Contact forces on a line: energy bounds for AAAABB with masses 2 : 1

Particles on a continuous line, at zero total momentum, have H = Σpᵢ²/2mᵢ − Σgᵢⱼ δ(xᵢ − xⱼ), with ħ = 1, masses m_A = 2 and m_B = 1, and couplings g_AA = 3, g_AB = 1 and g_BB = −1. Like particles are bosons. Bound the bottom E of the spectrum of AAAABB, and test its stability.

Bounds given as decimals are rounded outwards (lower ones down, upper ones up), and decimal values of ε down. Percentages come from the printed numbers.

Pairs. If the kinetic energy is shared out as Σaᵢⱼpᵢⱼ², with pᵢⱼ conjugate to xᵢ − xⱼ, each attractive pair contributes at least −g²/4a. With μ the reduced mass, the naive a = 1/(10μ) drops the pairs' overall motion, and Hall and Post's a = (mᵢ + mⱼ)/(2μΣm) does not. Their optimized version also mixes spectators' momenta into each pᵢⱼ (particles are numbered alphabetically). Percentages are gaps to the best upper bound, relative to its size.
The attractive pairs AA and AB get a = (1/10, 3/20) and E ≥ 6 × (−45/2) + 8 × (−5/3) = −445/3 (175%), or a = (1/5, 9/40) and E ≥ 6 × (−45/4) + 8 × (−10/9) = −1375/18 (42%). With p₁₂ = (p₁ − p₂)/2 and p₁₅ = (p₁ − p₅)/2 + (13/34)(p₂ + p₃ + p₄) + (49/136)p₆, the shares can be a = (0.24533, 0.16840), rounded down, and E ≥ −66.91 (24%).

Orderings. Cut space into the orderings of the particles, and split each contact's g into shares y and y′ for the two orderings that meet there. In one ordering, give the particles numbers u that step up by y from left to right. Completing the squares |∂ᵢΨ + 2mᵢuᵢΨ|², with Σmu shifted to 0, absorbs those shares and leaves the energy ε = −2[Σmu² − (Σmu)²/Σm], so E ≥ min ε. One choice is y = g/2. Another is Barta's, 2mᵢuᵢ = −∂ᵢ ln ψ for ψ = exp(−Σκᵢⱼ|xᵢ − xⱼ|) with κ = μg, and then ε is ψ's local energy. Mirror images are counted together.
Here κ = 3 (AA), 2/3 (AB) and −1/2 (BB).
ordering | ε for y = g/2 | 2mu from ψ | its ε
AAAABB | −261/4 | −31/3, −13/3, 5/3, 23/3, 19/6, 13/6 | −1949/36
AAABAB | −49 | −31/3, −13/3, 5/3, 11/6, 9, 13/6 | −2029/36
AAABBA | −141/4 | −31/3, −13/3, 5/3, 11/6, 5/6, 31/3 | −2189/36
AABAAB | −181/4 | −31/3, −13/3, 1/2, 3, 9, 13/6 | −2029/36
AABABA | −29 | −31/3, −13/3, 1/2, 3, 5/6, 31/3 | −2189/36
AABBAA | −101/4 | −31/3, −13/3, 1/2, −1/2, 13/3, 31/3 | −2269/36
ABAAAB | −54 | −31/3, −5/6, −3, 3, 9, 13/6 | −1949/36
ABAABA | −141/4 | −31/3, −5/6, −3, 3, 5/6, 31/3 | −703/12
BAAAAB | −301/4 | −13/6, −9, −3, 3, 9, 13/6 | −1789/36
Halving is limited by BAAAAB, where u = (0, 1/2, 2, 7/2, 5, 11/2) and E ≥ −2[453/4 − (55/2)²/10] = −301/4 (40%). Barta's choice is limited by AABBAA, and gives E ≥ −2269/36 (17%).

Best shares. Maximizing min ε, with y + y′ ≥ g at each contact, is a convex problem, whose solution is rounded here. The last column compares its multipliers with the orderings' probabilities in the best one-term trial state shown below, each rounded so that they add up to 1.
ordering | y | ε | probability
AAAABB | 1.5, 1.5, 1.5, −0.35, −0.5 | −53.97 | 0.272 / 0.241
AAABAB | 1.5, 1.5, 0.336, 1.35, −0.858 | −53.99 | 0.129 / 0.115
AAABBA | 1.5, 1.5, 0.468, −0.5, 1.858 | −53.96 | 0.036 / 0.024
AABAAB | 1.5, 1.038, 0.664, 1.5, −0.862 | −53.96 | 0.116 / 0.106
AABABA | 1.5, 1.152, 0.532, −0.172, 1.862 | −53.98 | 0.032 / 0.022
AABBAA | 1.5, 1.172, −0.5, 1.172, 1.5 | −53.98 | 0.013 / 0.008
ABAAAB | 1.753, −0.038, 1.5, 1.5, −0.852 | −53.97 | 0.143 / 0.139
ABAABA | 1.852, −0.152, 1.5, −0.152, 1.852 | −53.96 | 0.020 / 0.014
BAAAAB | −0.753, 1.5, 1.5, 1.5, −0.753 | −53.97 | 0.239 / 0.331
So E ≥ −53.99, and with six decimals in y, E ≥ −53.965 (0.17%, 0.2 s).

Upper bounds. The state exp(−Σ c × gap between neighbours) is continuous if each rate c depends only on the two groups that the gap separates, and an ordering then has weight Π1/c, as does its mirror image.
Barta's ψ has c = 31/3 (A|AAABB), 13/6 (B|AAAAB), 44/3 (AA|AABB), 67/6 (AB|AAAB), 16/3 (BB|AAAA), 13 (AAA|ABB) and 85/6 (AAB|AAB), and the weighted mean of its ε gives E ≤ −53.60. A sum of six such terms gives −53.872 (1.9 s).

Result. The same method bounds the fragments, whose energies are the break-up thresholds. For the whole cluster, −53.965 ≤ E ≤ −53.872. The thresholds obey E(AAAAB) ≥ −50.092, E(AAAA) + E(BB) ≥ −45.000, E(AAABB) ≥ −22.896 and E(AAAB) + E(AB) ≥ −21.213, and the rest are no lower than the last, so AAAABB is stable by at least 3.7.